Raising a lower bound a few operators at a time: one C–H σ bond and one unpaired electron of the cyclopropyl radical with its C2–H7 bond stretched to 1.65 Å

The cyclopropyl radical (C₃H₅, SMILES C1C[CH]1, with its heavy atoms numbered from the left), with its C2–H7 bond stretched from 1.08 to 1.65 Å. We keep 3 electrons in 3 localized ROHF/6-31G orbitals of the doublet, and freeze the other 20. Filled in the mean field: 1 = σ(C2–H7). Half filled: 2 = sp(C3). Empty: 3 = σ*(C2–H7).

Let a_p and b_p remove an up and a down electron from orbital p, and E_pq = a_p†a_q + b_p†b_q. Then H = Σ h_pq E_pq + ½ Σ (pq|rs) (E_pq E_rs − δ_qr E_ps) is defined by these rounded integrals, with h_pq = h_qp and (pq|rs) = (qp|rs) = (rs|pq). Any others are set to zero. That can drop small repulsion integrals. With that and the rounding, this H is only a model of the active space. Energies are in millihartree.
h11 = −1233, h22 = −880, h33 = −845, h12 = −7, h13 = −44, h23 = −44
(11|11) = 514, (11|22) = 252, (11|33) = 513, (22|22) = 549, (22|33) = 263, (33|33) = 549
(12|12) = 16, (13|13) = 155, (23|23) = 19
(11|12) = −37, (11|13) = 6, (11|23) = 35, (22|12) = 44, (22|13) = 31, (22|23) = −55, (33|12) = −34, (33|13) = 17, (33|23) = 36
(12|13) = 26, (12|23) = −15, (13|23) = −25

E₀ is the lowest energy of this finite-basis H for N↑ = 2 up and N↓ = 1 down electrons. Write u_p = a_p†a_p and d_p = b_p†b_p for the occupations. ⟨H⟩ is linear in the moments, the expectation values of normal-ordered products, which make up the reduced density matrices (RDMs). As H is real, we can take the state to be real, so that a product and its adjoint have the same moment. Minimizing ⟨H⟩ over all values of the moments that meet a chosen set of necessary conditions is a semidefinite program, and gives a lower bound (the variational 2-RDM method, or bootstrap).

The N-representability conditions that we impose are:
- Sum rules: ⟨(N↑ − 2)X⟩ = ⟨(N↓ − 1)X⟩ = 0, where X is 1, a_p†a_q or b_p†b_q.
- Box bounds: a product of occupations has a moment between 0 and 1, and any other moment is within ±0.5.
- ⟨A†A⟩ ≥ 0 for each single operator A that is a product of one or two creators or annihilators.
- The square O†O has ⟨O†O⟩ ≥ 0 for every real combination O of the operators in a chosen basis, so that their moment matrix ⟨A†B⟩ is positive semidefinite. It has a block for each way of changing N↑ and N↓: a†a (with b†b and 1), a†b, b†a, aa, ba, bb, a†a†, a†b†, b†b†, a, b, a† and b†. Complete blocks give the P (pair), Q (hole pair) and G (particle–hole) conditions.

This H is small enough to diagonalize, so we do that first. To make a trial state, we take the main kets of the exact lowest state, and optimize and round their amplitudes. This trial state, which we don't normalize, gives an upper bound. In its kets, pq creates the singlet pair a_p†b_q† + a_q†b_p†, pp creates a_p†b_p†, and a lone p creates a_p†.
ψ = 50|11 2⟩ − 9|33 2⟩ + 2|22 3⟩ − 2|23 1⟩ − 2|33 1⟩
Its energy is U ≈ −2375.694, and its correlation energy, counted from its first ket, is 32. The orbitals hold 1.93, 1.00 and 0.07 electrons. By the gap we mean U minus the lower bound, and by a gain or loss a rise or fall of the lower bound. We also solve with complete blocks beforehand, and use that bound and E₀ to judge our progress and decide when to stop.

We start with an empty basis. The bound is then −3507.

At each step we look for single operators or small groups that would rule out the current minimizer, and shortlist them, mainly by cheap estimates that use ψ. We try each candidate by solving again, and keep the one that raises the bound most per operator. Those that we show or work through are picked afterwards: the winner, and a sample that favours large gains and violations. Choices are made before rounding, and ties or very near ties are broken arbitrarily. Gains, losses and computed bounds follow from the rounded gaps, so a very small gain or loss shows as zero. Moments, matrix entries, weights and other diagnostics are each rounded from unrounded values, so they can disagree in the last digits, or show as zero when small. Numbers are computed in floating point unless they are called proved. Proved bounds are rounded outwards, and the windows between them come from the printed numbers, as do percentages. By the minimizer we mean the optimal moments, taken near their analytic centre if they aren't unique.

The dual solution is a certificate: it writes ⟨H⟩ as the bound plus nonnegative terms, such as weighted squares. A term's slack is its value in ψ, so the slacks add up to the gap and show where the bound, or ψ, falls short. In a tight certificate, an operator's square can therefore have a large weight only if the operator nearly annihilates ψ. A certificate's split into squares isn't unique, so squares that we quote in different places can come from different splits.

Step 1. The gap is 1131. We try 22 candidates, and show 9.
(a) The minimizer has ⟨a1†b3†b2a3⟩ = 0.5 (0.00 in ψ; coefficient −50 in ⟨H⟩, counting every term with this moment), ⟨a2†b3†b2a3⟩ = −0.5 (0.00 in ψ; coefficient 38 in ⟨H⟩), ⟨a1†b3†b1a3⟩ = −0.5 (0.00 in ψ; coefficient 310 in ⟨H⟩), ⟨u1d3⟩ = 0, ⟨u2d3⟩ = 0, ⟨u3d1⟩ = 0, ⟨u3d2⟩ = 0, ⟨d3a1†a2⟩ = 0.5, ⟨u3b1†b2⟩ = 0.5 and ⟨a2†b3†b1a3⟩ = 0.5. For O = b3a1 − b3a2 + b1a3 − b2a3,
⟨O†O⟩ = ⟨u1d3⟩ + ⟨u2d3⟩ + ⟨u3d1⟩ + ⟨u3d2⟩ − 2⟨d3a1†a2⟩ + 2⟨a1†b3†b1a3⟩ − 2⟨a1†b3†b2a3⟩ − 2⟨a2†b3†b1a3⟩ + 2⟨a2†b3†b2a3⟩ − 2⟨u3b1†b2⟩ = 0.00 (diagonal) − 6.00 (cross terms) = −6.00, against 0.03 in ψ.
Adding b3a1, b3a2, b1a3 and b2a3 would constrain ⟨a1†b3†b1a3⟩, ⟨u3b1†b2⟩, ⟨a1†b3†b2a3⟩, ⟨a2†b3†b1a3⟩ and 2 more, whose box-bound terms have slack 155 + 37 + 25 + 25 + 40 = 282. They gain 312.
(b) The minimizer has ⟨d1a1†a3⟩ = 0.5 (0.00 in ψ; coefficient 12 in ⟨H⟩) and ⟨a1†a3⟩ = −0.5 (−0.01 in ψ; coefficient −88 in ⟨H⟩). For A = a3†b1†, B = a1†b1† and C = a1†b2†,
⟨A†A⟩ = 1 − ⟨u3⟩ − ⟨d1⟩ + ⟨u3d1⟩ = 0
⟨A†B⟩ = −⟨a1†a3⟩ + ⟨d1a1†a3⟩ = 1, ⟨B†B⟩ = 1 − ⟨u1⟩ − ⟨d1⟩ + ⟨u1d1⟩ = 0
⟨A†C⟩ = ⟨a1†b2†b1a3⟩ = −0.5, ⟨B†C⟩ = −⟨b1†b2⟩ + ⟨u1b1†b2⟩ = 0.25, ⟨C†C⟩ = 1 − ⟨u1⟩ − ⟨d2⟩ + ⟨u1d2⟩ = 0
So O = A − 0.9B + 0.6C has ⟨O†O⟩ = −2.7, against 0.03 in ψ.
Adding a1†b1†, a1†b2† and a3†b1† would constrain ⟨u1b1†b2⟩, ⟨a1†b2†b1a3⟩, ⟨a1†a3⟩ and ⟨d1a1†a3⟩, whose box-bound terms have slack 40 + 26 + 7 + 7 = 80. They gain 89.
Gains from other candidates: a1†b1 and a3†b3 → 155; a2†b1, a2†b2 and a2†b3 → 175; b3a1, b3a2 and b1a3 → 230; b3a1 and b1a3 → 155; a1†b1†, a2†b3† and a3†b1† → 73; a1†b2† and a2†b2† → 100; a1†b3† and a3†b1† → 155.
We keep b3a1, b3a2, b1a3 and b2a3.

In tables, O combines the new operators, and perhaps some already in the basis, so that its square has a negative average at the minimizer.

Step 2. The gap is 819. We try 22 candidates, and show 6.
Terms with most slack, taking at most one from each block: 310(0.5 + ⟨a1†b1†b3a3⟩) has 101; 180(0.5 − ⟨d2a2†a3⟩) has 90; 154(0.5 − ⟨u2b2†b3⟩) has 76.
The off-diagonal moments that lower the minimizer's energy most, relative to ψ, are ⟨a1†b1†b3a3⟩ = −0.5 (−0.17 in ψ; coefficient 310 in ⟨H⟩), ⟨d2a2†a3⟩ = 0.5 (0.00 in ψ; coefficient −110 in ⟨H⟩) and ⟨u2b2†b3⟩ = 0.5 (0.01 in ψ; coefficient −110 in ⟨H⟩).
The minimizer has ⟨d1a1†a2⟩ = 0.5 (0.00 in ψ; coefficient −74 in ⟨H⟩), ⟨d1⟩ = 1, ⟨u1d1⟩ = 1 and ⟨u2d1⟩ = 1. For O = a1†b1 + a2†b1,
⟨O†O⟩ = [⟨d1⟩ − ⟨u1d1⟩] + [⟨d1⟩ − ⟨u2d1⟩] − 2⟨d1a1†a2⟩ = 0.00 + 0.00 − 1.00 = −1.00, against 0 in ψ.
Adding a1†b1 and a2†b1 would constrain ⟨d1a1†a2⟩, whose box-bound term has slack 53. They gain 53.
Other candidates:
add | O | ⟨O†O⟩ | in ψ | gain
a2†a3, d2 | a2†a3 − d2 | −1.0 | 0.01 | 90
a2†b2, a3†b2 | a2†b2 + a3†b2 | −1.0 | <0.01 | 90
b1†a1, b1†a3 | b1†a1 + b1†a3 | −2.0 | 0.03 | 22
b2a1 | b2a1 + b3a1 | −1.0 | 0.01 | 79
b2a2 | b3a1 − b2a2 | −1.0 | <0.01 | 197
We keep b2a2, which takes a pair from sp(C3).

Step 3. The gap is 622. We try 22 candidates, and show 11.
(a) The minimizer has ⟨a1†b1†b3a3⟩ = −0.5 (−0.17 in ψ; coefficient 310 in ⟨H⟩), ⟨d1⟩ = 1, ⟨d3⟩ = 0, ⟨u1d3⟩ = 0 and ⟨u3d1⟩ = 0. For O = a1†b3 − 0.4 a3†b1,
⟨O†O⟩ = [⟨d3⟩ − ⟨u1d3⟩] + 0.16[⟨d1⟩ − ⟨u3d1⟩] + 0.8⟨a1†b1†b3a3⟩ = 0.00 + 0.16 − 0.40 = −0.24, against 0.047 in ψ.
Adding a1†b3 and a3†b1 would constrain ⟨a1†b1†b3a3⟩, whose box-bound term has slack 101. They gain 126.
(b) The minimizer has ⟨d3a2†a3⟩ = −0.5 (0.00 in ψ; coefficient 72 in ⟨H⟩), ⟨a1†b2†b3a3⟩ = 0.5 (0.00 in ψ; coefficient −50 in ⟨H⟩), ⟨a1†b2†b3a2⟩ = 0.5 (0.01 in ψ; coefficient −30 in ⟨H⟩), ⟨u1d1⟩ = 1, ⟨u1d2⟩ = 0, ⟨u2d3⟩ = 0, ⟨u3d3⟩ = 0, ⟨u1b1†b2⟩ = 0.5 and ⟨a1†b1†b3a2⟩ = −0.5. For O = b2a1 − b3a2 − b3a3 − 0.6 b1a1,
⟨O†O⟩ = ⟨u1d2⟩ + ⟨u2d3⟩ + ⟨u3d3⟩ + 0.36⟨u1d1⟩ − 2⟨a1†b2†b3a2⟩ − 2⟨a1†b2†b3a3⟩ − 1.2⟨u1b1†b2⟩ + 2⟨d3a2†a3⟩ + 1.2⟨a1†b1†b3a2⟩ + 1.2⟨a1†b1†b3a3⟩ = 0.36 (diagonal) − 4.80 (cross terms) = −4.44, against 0.19 in ψ.
Adding b1a1, b2a1 and b3a3 would constrain ⟨a1†b1†b3a3⟩, ⟨u1b1†b2⟩, ⟨d2a1†a2⟩, ⟨a1†b1†b3a2⟩ and 14 more, whose box-bound terms have slack 101 + 40 + 28 + 26 + 195 = 390. They gain 407, and separately they gain 87, 107 and 50.
(c) The minimizer has ⟨d3a1†a3⟩ = −0.5 (−0.01 in ψ; coefficient 34 in ⟨H⟩). For O = b3a1 + b3a3,
⟨O†O⟩ = ⟨u1d3⟩ + ⟨u3d3⟩ + 2⟨d3a1†a3⟩ = 0.00 + 0.00 − 1.00 = −1.00, against 0.02 in ψ.
Adding b3a3 would constrain ⟨a2†b2†b3a3⟩, ⟨u3b2†b3⟩, ⟨u3b1†b3⟩, ⟨d3a1†a3⟩ and ⟨d3a2†a3⟩, whose box-bound terms have slack 19 + 11 + 5 + 4 + 1 = 40. It gains 50.
Gains from other candidates: a1†a3 and b3†b1 → 82; a1†b1 and a2†b1 → 53; b1a1 → 87; b2a1 → 107; b1a2 → 78; a1†b1† and a2†b1† → 28; a1†b1† and a3†b1† → 22; a1†b1† and a3†b3† → 116.
We keep b1a1, b2a1 and b3a3. To see why b3a3 and b1a1 go together, note that b3a3|33 2⟩ = b1a1|11 2⟩. These kets have amplitudes −9 and 50 in ψ, so they cancel in b3a3 + 0.18 b1a1. Its square averages to 0.0015 in ψ, against 0.033 for b3a3 alone. The new certificate has b1a1 in the square of b3a3 + 0.4 b1a1 − 0.26 b2a1 + 0.17 b3a2 + …, with weight 388, and its cross terms with b1a1 supply all of the coefficient 310 of ⟨a1†b1†b3a3⟩ in ⟨H⟩.

Step 4. The gap is 214.8. We try 22 candidates, and show 11.
(a) The minimizer has ⟨u2b1†b2⟩ = −0.5 (0.00 in ψ; coefficient 88 in ⟨H⟩), ⟨a2†b1†b3a3⟩ = 0.5 (0.04 in ψ; coefficient −50 in ⟨H⟩), ⟨u2d1⟩ = 0.85, ⟨u2d2⟩ = 0.04, ⟨u3d3⟩ = 0.03 and ⟨a2†b2†b3a3⟩ = 0.03. For O = b2a2 − b3a3 + 0.8 b1a2,
⟨O†O⟩ = ⟨u2d2⟩ + ⟨u3d3⟩ + 0.64⟨u2d1⟩ − 2⟨a2†b2†b3a3⟩ + 1.6⟨u2b1†b2⟩ − 1.6⟨a2†b1†b3a3⟩ = 0.04 + 0.03 + 0.54 − 0.06 − 0.80 − 0.80 = −1.05, against 0.59 in ψ.
Adding b1a2 would constrain ⟨d1a1†a2⟩, ⟨u2b1†b2⟩, ⟨a1†b3†b1a2⟩, ⟨a2†b1†b3a3⟩ and 3 more, whose box-bound terms have slack 53 + 40 + 26 + 23 + 40 = 182. It gains 126.9.
(b) The minimizer has ⟨a1†b2†b1a2⟩ = −0.5 (0.00 in ψ; coefficient 32 in ⟨H⟩), ⟨u2⟩ = 0.91, ⟨d2⟩ = 0.11, ⟨u1u2⟩ = 0.88 and ⟨d1d2⟩ = 0. For O = a1†a2 + 0.9 b1†b2,
⟨O†O⟩ = [⟨u2⟩ − ⟨u1u2⟩] + 0.81[⟨d2⟩ − ⟨d1d2⟩] + 1.8⟨a1†b2†b1a2⟩ = 0.03 + 0.09 − 0.90 = −0.78, against 0.035 in ψ.
Adding a1†a2 and b1†b2 would constrain ⟨a1†b2†b1a2⟩, whose box-bound term has slack 16. They gain 14.2.
Gains from other candidates: u1, u2 and b1†b2 → 55.0; a1†a2, a3†a2 and b1†b3 → 43.9; a1†a2 and b1†b3 → 24.4; a1†b1 and a2†b1 → 52.5; a1†b1, a2†b1 and a2†b2 → 126.1; a2†b1 and a2†b2 → 57.2; a1†b2† and a2†b1† → 14.5; a1†b3† and a2†b1† → 24.8; a2†b1† and a2†b2† → 49.8.
We keep b1a2, which takes a pair from σ(C2–H7) and sp(C3).

Step 5. The gap is 87.9. We try 22 candidates, and show 10.
Terms with most slack: 87(0.5 − ⟨d1a1†a2⟩) has 44; the square of b2a1 − 0.97 b3a3 − 0.92 b1a1 − 0.86 b3a2 + … with weight 47 has 25.
(a) The minimizer has ⟨d1a1†a2⟩ = 0.5 (0.00 in ψ; coefficient −74 in ⟨H⟩), ⟨d1⟩ = 0.86, ⟨u1d1⟩ = 0.86 and ⟨u2d1⟩ = 0.85. For O = a1†b1 + a2†b1,
⟨O†O⟩ = [⟨d1⟩ − ⟨u1d1⟩] + [⟨d1⟩ − ⟨u2d1⟩] − 2⟨d1a1†a2⟩ = 0.00 + 0.01 − 1.00 = −0.99, against 0 in ψ.
Adding a1†b1 and a2†b1 would constrain ⟨d1a1†a2⟩, whose box-bound term has slack 44. They gain 43.8.
(b) The minimizer has ⟨a1†a2⟩ = 0.46 (0.01 in ψ; coefficient −14 in ⟨H⟩), ⟨u1⟩ = 0.97, ⟨u2⟩ = 0.95, ⟨d3⟩ = 0.04, ⟨u1d3⟩ = 0.02, ⟨u2d3⟩ = 0.04 and ⟨d3a1†a2⟩ = 0.02. For O = a1†b3† + 0.9 a2†b3†,
⟨O†O⟩ = [1 − ⟨u1⟩ − ⟨d3⟩ + ⟨u1d3⟩] + 0.81[1 − ⟨u2⟩ − ⟨d3⟩ + ⟨u2d3⟩] + 1.8[⟨d3a1†a2⟩ − ⟨a1†a2⟩] = 0.01 + 0.04 − 0.79 = −0.74, against less than 0.001 in ψ.
Adding a1†b3† and a2†b3† gains 35.5.
Gains from other candidates: u1 and a1†a2 → 19.8; u1, a1†a2 and u3 → 32.8; a1†a2 and u3 → 32.7; a1†a2, u3 and d1 → 35.0; a1†b1 and a1†b2 → 18.6; a3a1 and a3a2 → 34.0; a1†b2† and a2†b2† → 42.4; a1† and a2† → 34.0.
We keep a1†b1 and a2†b1.

Step 6. The gap is 44.1. We try 22 candidates.
Terms with most slack: the square of b3a2 + 0.99 b3a3 − 0.95 b2a1 + 0.93 b1a1 + … with weight 44 has 24.
Off the diagonal, the energy is lowered most by ⟨u1b1†b2⟩ = 0.28 (0.00 in ψ; coefficient −74 in ⟨H⟩), ⟨u2a1†a3⟩ = −0.19 (−0.01 in ψ; coefficient 92 in ⟨H⟩), ⟨u2b1†b2⟩ = −0.13 (0.00 in ψ; coefficient 88 in ⟨H⟩) and ⟨a1†b1†b2a3⟩ = −0.22 (−0.04 in ψ; coefficient 52 in ⟨H⟩).
As a check, we then solve for each operator not yet in block a†b, with these gains: a1†b2 → 19.6; a1†b3 → 6.0; a2†b2 → 23.0; a2†b3 → 7.8; a3†b1 → 0.1; a3†b2 → 1.5; a3†b3 → 0.4.
The best of these is also the best of our candidates. We keep a2†b2, which flips the spin in sp(C3). The new certificate has a2†b2 in the square of a2†b1 − 0.92 a2†b2 + 0.22 a1†b1, with weight 85.

If a square averages to −v at the minimizer, forcing it up to zero should raise the bound by about kv²/2, where k is its stiffness. A new operator often gains more than that, since it allows other squares too. One extra solve gives the stiffness of every square: 1/k = gᵀ(∇²Φ)⁻¹g, where g is the gradient of that average with respect to the independent moments, and Φ = −μ Σ log det is the interior-point solver's barrier, summed over the blocks and scalar inequalities, at the central path's point with μ = gap/200. These estimates can be a poor guide, so we leave them out at steps where box bounds account for much of the gap, and out of a step's table, or its set of worked examples, if that has an estimate far above the gap.

Step 7. The gap is 21.06. We try 22 candidates, and show 10.
Slack in each block or other part of the certificate, leaving out any that rounds to zero: single operators 0.3, a†b 0.1, ba 20.7.
(a) The minimizer has ⟨d1⟩ = 0.9262 (0.96 in ψ), ⟨d1a1†a3⟩ = −0.081 (0.00 in ψ; coefficient 12 in ⟨H⟩), ⟨u1d1⟩ = 0.9254 and ⟨u3d1⟩ = 0.01. For O = a1†b1 − 0.1 a3†b1,
⟨O†O⟩ = [⟨d1⟩ − ⟨u1d1⟩] + 0.01[⟨d1⟩ − ⟨u3d1⟩] + 0.2⟨d1a1†a3⟩ = 0.0008 + 0.0092 − 0.0162 = −0.0062, against 0.010 in ψ.
Adding a3†b1 would give the enlarged matrix the lowest eigenvalue −0.0075, whose eigenvector's square has stiffness 15000, which suggests a gain of 0.42. It gains 0.73.
(b) The minimizer has ⟨a1†b3†b1a2⟩ = −0.17 (0.00 in ψ; coefficient 52 in ⟨H⟩), ⟨a1†b1†b3a2⟩ = −0.11 (0.00 in ψ; coefficient 52 in ⟨H⟩), ⟨u1⟩ = 0.98, ⟨u2⟩ = 0.94, ⟨d3⟩ = 0.06, ⟨u1u2⟩ = 0.92 and ⟨d1d3⟩ = 0. For O = a1†a2 + b1†b3 + 0.5 a2†a1,
⟨O†O⟩ = [⟨u2⟩ − ⟨u1u2⟩] + [⟨d3⟩ − ⟨d1d3⟩] + 0.25[⟨u1⟩ − ⟨u1u2⟩] + 2⟨a1†b3†b1a2⟩ + ⟨a1†b1†b3a2⟩ = 0.02 + 0.06 + 0.02 − 0.34 − 0.11 = −0.35, against 0.068 in ψ.
Adding a1†a2, a2†a1 and b1†b3 would give eigenvalue −0.16 and stiffness 550, so we expect 7.0. They gain 5.93.
(c) The minimizer has ⟨u2d3⟩ = 0.02. For O = a1†b1 − 0.9 a2†b3,
⟨O†O⟩ = [⟨d1⟩ − ⟨u1d1⟩] + 0.81[⟨d3⟩ − ⟨u2d3⟩] + 1.8⟨a1†b3†b1a2⟩ = 0.00 + 0.03 − 0.31 = −0.28, against 0.001 in ψ.
Adding a2†b3 would give eigenvalue −0.18 and stiffness 630, so we expect 10. It gains 8.28.
Gains from other candidates: a1†a2, a3†a1 and b1†b3 → 5.00; a1†b3 → 6.31; a1†b1†, a1†b3† and a2†b1† → 7.43; a1†b1† and a2†b2† → 0.54; a1†b1† and a2†b3† → 1.94; a1†b3† and a2†b1† → 4.85; a2†b1† and a2†b3† → 1.23.
We keep a2†b3, which moves an electron from σ*(C2–H7) to sp(C3) and flips its spin. Since a2†b3 takes an electron from the nearly empty σ*(C2–H7), it nearly annihilates ψ, and its square averages to only 0.0015 there. The new certificate has a2†b3 in the square of a2†b3 − 0.49 a2†b1 − 0.45 a1†b1 + 0.04 a2†b2, with weight 54, and its cross terms with a2†b3 supply 48 of the coefficient 52 of ⟨a1†b3†b1a2⟩ in ⟨H⟩.

Step 8. The gap is 12.78. We try 22 candidates, and show 8.
Slack by part: single operators 0.5, a†b 0.2, ba 12.1.
Terms with most slack: the square of b3a2 + 0.7 b3a3 + 0.49 b2a2 + 0.46 b1a1 + … with weight 83 has 11.1.
Off the diagonal, the energy is lowered most by ⟨a1†b1†b3a2⟩ = −0.19 (0.00 in ψ; coefficient 52 in ⟨H⟩), ⟨a1†b1†b3a3⟩ = −0.194 (−0.173 in ψ; coefficient 310 in ⟨H⟩) and ⟨u2a1†a3⟩ = −0.07 (−0.01 in ψ; coefficient 92 in ⟨H⟩).
add | lowest eigenvector of the enlarged matrix | eigenvalue −v | eigenvector's square in ψ | k | kv²/2 | gain
a2†a1, a3†a1, b1†b3 | 0.7 b1†b3 + 0.7 a2†a1 + 0.2 a3†a1 | −0.19 | 0.003 | 540 | 10 | 5.59
a2†a1, b1†b2 | 0.7 a2†a1 + 0.7 b1†b2 | −0.065 | 0.0031 | 900 | 1.9 | 1.80
a2†a1, b1†b3 | 0.7 a2†a1 + 0.7 b1†b3 | −0.16 | 0.018 | 600 | 7.7 | 3.59
a1†b2 | 0.7 a1†b2 − 0.7 a2†b1 + 0.03 a2†b2 + … | −0.085 | 0.0007 | 900 | 3.3 | 3.32
a1†b3 | 0.7 a2†b1 − 0.7 a1†b3 + 0.04 a1†b1 + … | −0.17 | 0.014 | 1000 | 14 | 6.06
a3†b3 | 0.7 a3†b3 + 0.6 a2†b3 + 0.2 a2†b2 + 0.1 a2†b1 + … | −0.045 | <0.0001 | 3300 | 3.3 | 7.62
a1†b1†, a2†b3† | 0.7 a2†b3† + 0.7 a1†b1† | −0.16 | 0.016 | 900 | 12 | 4.87
a2†b1†, a3†b1† | 0.7 a3†b1† + 0.7 a2†b1† | −0.040 | 0.0007 | 5200 | 4.2 | 4.31
We keep a3†b3, which flips the spin in σ*(C2–H7).

Step 9. The gap is 5.16. We try 21 candidates, and show 7.
Slack by part: single operators 0.3, a†b 0.2, ba 4.7.
Terms with most slack: the square of b3a3 + 0.66 b2a2 + 0.61 b2a3 + 0.32 b1a1 + … with weight 187 has 3.1.
(a) The minimizer has ⟨a1†b1†b2a2⟩ = −0.064 (0.00 in ψ; coefficient 32 in ⟨H⟩), ⟨d1⟩ = 0.94, ⟨d2⟩ = 0.02, ⟨u1d2⟩ = 0.02 and ⟨u2d1⟩ = 0.94. For O = a1†b2 − a2†b1,
⟨O†O⟩ = [⟨d2⟩ − ⟨u1d2⟩] + [⟨d1⟩ − ⟨u2d1⟩] + 2⟨a1†b1†b2a2⟩ = 0.000 + 0.000 − 0.128 = −0.128, against 0.002 in ψ.
Adding a1†b2 would give eigenvalue −0.063 and stiffness 840, so we expect 1.7. It gains 1.84.
(b) The minimizer has ⟨a1†b1†b3a2⟩ = −0.055 (0.00 in ψ; coefficient 52 in ⟨H⟩), ⟨d3⟩ = 0.04 and ⟨u1d3⟩ = 0.02. For O = a2†b1 − 0.9 a1†b3,
⟨O†O⟩ = [⟨d1⟩ − ⟨u2d1⟩] + 0.81[⟨d3⟩ − ⟨u1d3⟩] + 1.8⟨a1†b1†b3a2⟩ = 0.000 + 0.016 − 0.099 = −0.083, against 0.025 in ψ.
Adding a1†b3 would give eigenvalue −0.050 and stiffness 710, so we expect 0.89. It gains 1.91.
(c) The minimizer has ⟨a1†b1†b2a2⟩ = −0.06 (0.00 in ψ; coefficient 32 in ⟨H⟩). For A = a1†b1†, B = a2†b2† and C = a3†b3†,
⟨A†A⟩ = 1 − ⟨u1⟩ − ⟨d1⟩ + ⟨u1d1⟩ = 0.02
⟨A†B⟩ = ⟨a1†b1†b2a2⟩ = −0.064, ⟨B†B⟩ = 1 − ⟨u2⟩ − ⟨d2⟩ + ⟨u2d2⟩ = 0.02
⟨A†C⟩ = ⟨a1†b1†b3a3⟩ = −0.18, ⟨B†C⟩ = ⟨a2†b2†b3a3⟩ = 0.01, ⟨C†C⟩ = 1 − ⟨u3⟩ − ⟨d3⟩ + ⟨u3d3⟩ = 0.94
So O = A + 0.8B + 0.2C has ⟨O†O⟩ = −0.10, against 0.003 in ψ.
Adding a1†b1†, a2†b2† and a3†b3† would give eigenvalue −0.061 and stiffness 960, so we expect 1.8. They gain 2.57.
Gains from other candidates: a1†a3 and b3†b1 → 0.90; a3†b1 → 0.46; a3†b2 → 0.49; a1†b1† and a2†b2† → 0.80.
We keep a1†b3, which moves an electron from σ*(C2–H7) to σ(C2–H7) and flips its spin.

Steps 10 and 11, showing only what we keep:
step | gap | add | O | ⟨O†O⟩ | in ψ | gain
10 | 3.25 | a1†b2 | a1†b2 − a2†b1 | −0.11 | 0.002 | 1.73
11 | 1.517 | a3†b1 | a1†b3 − 0.2 a3†b1 | −0.015 | 0.0004 | 1.056

With 17 operators added, the bound is −2376.155 and the gap is 0.461. We stop here, because little is left to gain in this way.

Completing every block, which gives all of P, Q and G, would leave a gap of 0.461. Adding the T1 and T2 conditions as well, ⟨O†O + OO†⟩ ≥ 0 for every cubic O, would leave 0.461.

To see which of the first 10 choices still matter, we take each out of the final basis in turn:
operators | gain when added | loss if removed now
b3a1, b3a2, b1a3, b2a3 | 312 | 226.7
b2a2 | 197 | 123.9
b1a1, b2a1, b3a3 | 407 | 102.8
b1a2 | 126.9 | 0.036
a1†b1, a2†b1 | 43.8 | 64.4
a2†b2 | 23.0 | 3.21
a2†b3 | 8.28 | 0.794
a3†b3 | 7.62 | 0.011
a1†b3 | 1.91 | 1.384
a1†b2 | 1.73 | 1.327

For a proof in whole numbers, we take the conditions that we chose, and leave out operators or split blocks wherever that loses little. We then search for whole numbers near their sum-of-squares certificate for 20⟨H⟩, by lattice reduction and simulated annealing. Each Gram matrix Z below is given by its lower triangle. It is positive semidefinite, since in Gaussian elimination every pivot is positive, and so Σ Z_AB ⟨A†B⟩ ≥ 0.

a2†b3: 10787
a1†b3: 1000 10147
a1†b2: 300 15 8375
a3†b3: 29 −380 500 8168
a2†b1: −540 −489 −346 500 6049
a1†b1: −520 −19 100 −3100 1009 5816
a2†b2: 535 −83 −1424 −105 −1366 −320 2107
a3†b1: 252 −1841 −450 −119 0 −88 202 387
Pivots: 10787, 10054, 8367, 8124, 5958, 4369, 1502, 0.07

b3a3: 6669
b2a2: 380 6394
b1a3: 120 −300 2659
b2a1: −500 −864 520 1976
b2a3: 5 −1800 −117 660 1741
b3a2: 49 −1280 0 −383 275 428
b1a1: 1259 −26 72 −77 70 31 242
b1a2: −248 77 0 0 −98 −21 −51 15
Pivots: 6669, 6372, 2642, 1739, 1094, 0.41, 0.11, 0.006

Sum rules: (N↑ − 2)(−13240 + 3500 u1 − 360 a1†a2 + 1840 a1†a3 + 1220 u2 + 360 a2†a3 + 3660 u3 + 7934 d1 − 1126 b1†b2 + 202 b1†b3 + 3519 d2 + 1430 b2†b3 + 12479 d3) + (N↓ − 1)(−21044 + 7920 u1 + 640 a1†a2 − 80 a1†a3 + 3140 u2 + 1400 a2†a3 − 11027 d1 − 360 b1†b2 + 1840 b1†b3 − 13296 d2 + 360 b2†b3 − 10864 d3)
Subtract the averages of all these from 20⟨H⟩. For example, these coefficients of 20⟨H⟩ split as follows:
⟨b1†b3⟩: −1760 = −1356 (a†b) − 404 (sum rules)
⟨b2†b3⟩: −1760 = 1100 (a†b) − 2860 (sum rules)
⟨a1†b1†b2a3⟩: 1040 = 900 (a†b) + 140 (ba)
⟨a1†b1†b3a3⟩: 6200 = 3682 (a†b) + 2518 (ba)
⟨u2b1†b3⟩: 1240 = 1080 (a†b) − 42 (ba) + 202 (sum rules)
⟨u2b2†b3⟩: −2200 = −1070 (a†b) − 2560 (ba) + 1430 (sum rules)
⟨a2†b1†b2a3⟩: −600 = −404 (a†b) − 196 (ba)
⟨a2†b1†b3a3⟩: −1000 = −504 (a†b) − 496 (ba)
The remainder is −47524 + 8⟨u1d3⟩ + 34⟨u2d2⟩ + 54⟨u3d1⟩ + 29043⟨d1d2⟩ + 29051⟨d1d3⟩ + 29040⟨d2d3⟩, which by the box bounds is at least −47524.
So E₀ ≥ −47524/20. The computed bound was −2376.155, so this shorter proof gives up 0.045.

With the trial state, we have proved −2376.200 ≤ E₀ ≤ −2375.694, a window of 0.506, or 1.6% of ψ's correlation energy. Our earlier diagonalization gave E₀ ≈ −2376.156, so the lower bound is off by 0.044 and the upper by 0.462.